Ground state of 7 particles with the Coulomb repulsion 1/r in a 2D harmonic trap

7 identical classical particles move in 2 dimensions, each with the energy U = ρ²/2 at distance ρ from the centre. Each of the 21 pairs adds v = 1/r, with r the straight-line distance. Enclose the lowest energy E₀ over all configurations.

Bounds, including the cost of any other n, are rounded outwards (lower ones down, upper ones up). Gaps come from the printed bounds.

The tangent in r² at r = 1.92 gives v ≥ 0.78125 − 0.070643r² (rounded outwards). As Σ_pairs r² ≤ 7 Σρ², each particle is left with U − 0.494501ρ² ≥ 0, and E₀ ≥ 16.40. A regular 7-gon at ρ = 1.32 has the distances 1.145, 2.064, 2.574. Unrounded, they give v = 0.873, 0.484, 0.389, with U = 0.8712, so E₀ ≤ 18.321.

The best of 600 numerical descents (6 mirror lines), with its particles grouped by ρ, and with distances and energies from the unrounded positions:
particles | ρ | azimuths φ (°) | nearest r | ΣU | Σv within
1 | 0 | – | 1.414 | 0 | 0
6 | 1.414 | 0 60 120 180 240 300 | 1.414 | 5.998477 | 7.753775
Pairs between rows add 4.243179. The total, verified and rounded up, gives E₀ ≤ 17.99544.

Let K(x, x′) = Σ_m K_m(ρ, ρ′) cos m(φ − φ′). If each K_m is a positive semidefinite form in a few functions of ρ, then Σ_ij K, with i = j included, is a sum of squares. Subtracting it and sharing the one-body terms among the pairs gives E₀ ≥ 21 min [v − 2K(x, x′) + W(x) + W(x′)] with W = [U − K(x, x)]/6. With functions adapted to the trial configuration above, a semidefinite program picks K at sampled positions, and the minimum is then bounded rigorously on small cells, and far out by the growth of U. Its dual, the relaxed optimum, is a pair distribution that no configuration need have. The table gives its (uncertified) particle count and mean ρ in zones cut midway between the rows above, omitting zones with under 0.01 and merging neighbours whose means nearly coincide. Gaps are relative to 7a|v′(a)| = 4.96, with a = 1.41 the median nearest distance.
functions for m = 0, 1, … | relaxed optimum | lower bound | gap | seconds
2 1 1 | 0.6 at 0.17, 6.4 at 1.27 | 17.221 | 16% | 6.8
3 2 1 1 | 7 at 1.24 | 17.819 | 3.6% | 5.9
4 3 2 2 1 1 | 1 at ≈0, 6 at 1.41 | 17.99512 | 0.0065% | 5.5

A harmonic costs nothing on a thin ring where its own sum vanishes. On the trial's largest row, the unrounded angles give Σ_ij cos m(φ − φ′) = 0 for m = 1 to 5. Most of the best kernel's gap of 0.00032 is lost in passing from sampled positions to whole cells.

The number n of particles with ρ < 0.6875 is 1 in the trial and 1 in the best kernel's relaxed optimum. Once n is fixed, pairs with two, one or no particles there can have separate minima. For n = 1 a new kernel gives 6 × 0.86355908 + 15 × 0.8542399 ≥ 17.99495. One more kernel is made for n = 0 and one for n = 2 to 7 together (15 s in all), and each n takes the best bound from any kernel, the earlier ones included:
n | E, at least
0 | 18.09932
1 | 17.99512
2 | 18.11335
3 | 18.24521
4 to 7 | 18.34851
Every ground state thus has n = 1, and any other n costs at least 0.1 more. In all, 17.99512 ≤ E₀ ≤ 17.99544, a gap of 0.0065% against the tangent's 32%.